A quantum dot of 18 unit cubes in three layers

Layer 1:
A · ·
B C ·
D E F

Layer 2:
G H ·
I J ·
K L M

Layer 3:
N · ·
O P ·
Q R ·

Layers are stacked along z, with x to the right and y up the page. Bound the lowest eigenvalue λ of the continuum −∇² in the union of A to R, with ψ = 0 on its surface. Then bound the probabilities of some well-occupied cubes.

Bounds, including those on probabilities, are rounded outwards (lower ones down, upper ones up). Gaps and the probabilities' ranges come from the printed bounds.

Enlarging the dot lowers λ, so the enclosing 3×3×3 box gives λ ≥ π²(1/9 + 1/9 + 1/9) ≥ 3.289. The ball of the same volume 18, with a radius just under 1.6258, lies lower too (Faber–Krahn), so λ ≥ π²/1.6258² ≥ 3.733. Along a wall-to-wall chord of length ℓ, the kinetic energy is at least π²/ℓ² per unit probability. Summed over the axis-parallel chords through a point, 1/ℓ² is 1/9 + 1/9 + 1/9 = 1/3 in D, K and L; 1/9 + 1/9 + 1/4 = 17/36 in B, E, G, I, J, O and Q; 1/9 + 1/4 + 1/4 = 11/18 in C, P and R; 1/9 + 1/9 + 1 = 11/9 in A and N; 1/9 + 1/4 + 1 = 49/36 in F, H and M. So λ ≥ π²/3 ≥ 3.289.

A plane section, which costs at least its own lowest level (certified separately), can replace two of the chords. Each cube then pays for its section and for the chord normal to it.

normal | sections and their lower bounds | a cheapest cube | λ ≥
x | ABDGIKNOQ 2.19; CEHJLPR 3.26; FM 12.33 | D: 2.19 + π²/9 | 3.28
y | DEFKLMQR 2.72; BCIJOP 3.56; AGHN 8.10 | D: 2.72 + π²/9 | 3.81
z | GHIJKLM 3.47; ABCDEF 4.48; NOPQR 4.69 | G: 3.47 + π²/9 | 4.56

The inscribed 2×2×3 box BCDEIJKLOPQR gives λ ≤ 11π²/18 ≤ 6.032. A better trial state mixes the normalized ground states of four boxes, each extended by zero: u₁ on BCDEIJKLOPQR (2×2×3, level 6.032), u₂ on ABDGIKNOQ (1×3×3, level 12.07), u₃ on DEFKLM (3×1×2, level 13.44) and u₄ on GHIJKL (2×3×1, level 13.44). Where they overlap, (∫uᵢuⱼ, ∫∇uᵢ·∇uⱼ) is (0.486, 2.27) for u₁u₂; (0.394, 1.84) for u₁u₃; (0.580, 2.71) for u₁u₄; (0.103, 0.342) for u₂u₃; (0.429, 2.01) for u₂u₄; (0.174, 0.812) for u₃u₄. These are rounded to the safe side, and ψ = 20u₁ + 2u₂ + u₃ + 2u₄ has ∫ψ² ≥ 514.58 and ∫|∇ψ|² ≤ 3020.976, so λ ≤ 5.871.

Hersch's method gives each shared face its own number p, and adds p∫ψ² over that face to the energy on one side and −p∫ψ² on the other, which changes nothing in total. Each cube then separates into intervals with these Robin coefficients at their ends (∞ at walls), and λ is at least the lowest cube's level. The table gives each interval's two coefficients and its ground state, with rounded constants and coordinates measured within the cube, and adds up the exact levels, each rounded down.

cube | x ends: ground state | y | z | level ≥
A | (∞, ∞): sin(πx) | (−2, ∞): sinh(1.92(1−y)) | (∞, −1.3): sinh(0.978z) | 9.86 − 3.67 − 0.96 = 5.23
B | (∞, 0.2): sin(1.69x) | (0.2, 2): sin(1.20(1−y) + 0.54) | (∞, −0.7): sin(0.921z) | 2.85 + 1.43 + 0.84 = 5.12
C | (−0.2, ∞): sin(1.43(1−x)) | (0.1, ∞): sin(1.63(1−y)) | (∞, −0.8): sin(0.759z) | 2.05 + 2.66 + 0.57 = 5.28
D | (∞, −0.2): sin(1.43x) | (∞, −0.2): sin(1.43y) | (∞, −0.6): sin(1.05z) | 2.05 + 2.05 + 1.10 = 5.20
E | (0.2, 2.4): sin(1.25(1−x) + 0.48) | (∞, −0.1): sin(1.50y) | (∞, −0.5): sin(1.17z) | 1.56 + 2.26 + 1.35 = 5.17
F | (−2.4, ∞): sinh(2.36(1−x)) | (∞, ∞): sin(πy) | (∞, −0.7): sin(0.921z) | −5.56 + 9.86 + 0.84 = 5.14
G | (∞, 1.1): sin(2.06x) | (−1.4, ∞): sinh(1.14(1−y)) | (1.3, 1.4): cos(1.48z − 0.72) | 4.24 − 1.31 + 2.18 = 5.11
H | (−1.1, ∞): sinh(0.553(1−x)) | (−2.1, ∞): sinh(2.03(1−y)) | (∞, ∞): sin(πz) | −0.31 − 4.12 + 9.86 = 5.43
I | (∞, 0): sin(πx/2) | (0.3, 1.4): cos(1.14y − 0.26) | (0.7, 0.8): cos(1.15z − 0.55) | 2.46 + 1.30 + 1.32 = 5.08
J | (0, ∞): cos(πx/2) | (0, 2.1): cos(1.09y) | (0.8, 0.9): cos(1.22z − 0.58) | 2.46 + 1.19 + 1.48 = 5.13
K | (∞, −0.1): sin(1.50x) | (∞, −0.3): sin(1.35y) | (0.6, 0.6): cos(1.04z − 0.52) | 2.26 + 1.82 + 1.08 = 5.16
L | (0.1, 2.9): sin(1.25(1−x) + 0.41) | (∞, 0): sin(πy/2) | (0.5, 0.7): cos(1.04z − 0.45) | 1.55 + 2.46 + 1.08 = 5.09
M | (−2.9, ∞): sinh(2.88(1−x)) | (∞, ∞): sin(πy) | (0.7, ∞): sin(1.92(1−z)) | −8.31 + 9.86 + 3.68 = 5.23
N | (∞, ∞): sin(πx) | (−1.9, ∞): sinh(1.80(1−y)) | (−1.4, ∞): sinh(1.14(1−z)) | 9.86 − 3.24 − 1.31 = 5.31
O | (∞, 0.3): sin(1.74x) | (0.3, 1.9): sin(1.23(1−y) + 0.58) | (−0.8, ∞): sin(0.759(1−z)) | 3.03 + 1.52 + 0.57 = 5.12
P | (−0.3, ∞): sin(1.35(1−x)) | (0.3, ∞): sin(1.74(1−y)) | (−0.9, ∞): sin(0.542(1−z)) | 1.82 + 3.03 + 0.29 = 5.14
Q | (∞, −0.1): sin(1.50x) | (∞, −0.3): sin(1.35y) | (−0.6, ∞): sin(1.05(1−z)) | 2.26 + 1.82 + 1.10 = 5.18
R | (0.1, ∞): sin(1.63(1−x)) | (∞, −0.3): sin(1.35y) | (−0.7, ∞): sin(0.921(1−z)) | 2.66 + 1.82 + 0.84 = 5.32

Hence λ ≥ 5.08, set by I, which beats the planes' 4.56. Subdividing tightens this. Each row below uses the optimal p on its grid for the lower bound, and Rayleigh–Ritz with piecewise triquadratic functions for the upper one. Graded parts grow as 1:3:5 from both ends.

parts per side | numbers p | functions | lower | upper | gap/upper | time
1 | 30 | 65 | 5.15 | 5.51 | 6.5% | 10 ms
2 equal | 336 | 803 | 5.23 | 5.44 | 3.9% | 60 ms
4 equal | 3072 | 7751 | 5.318 | 5.415 | 1.8% | 0.9 s
4 graded | 3072 | 7751 | 5.344 | 5.408 | 1.2% | 1.0 s
6 graded | 10800 | 27755 | 5.370 | 5.404 | 0.63% | 9.7 s

Add a potential ±v where the ground state has probability P. As a trial state it gives λ(±v) ≤ λ ± vP, so with λ ≤ 5.404, Hersch's lower bounds on λ(+v) and λ(−v) confine P.

place | v | λ(+v) ≥ | λ(−v) ≥ | proved range of P | best trial state
I | 2 | 5.680 | 4.913 | 13.8% to 24.6% | 19.0%
J | 2 | 5.660 | 4.946 | 12.8% to 22.9% | 17.4%
L | 2 | 5.575 | 5.035 | 8.5% to 18.5% | 13.4%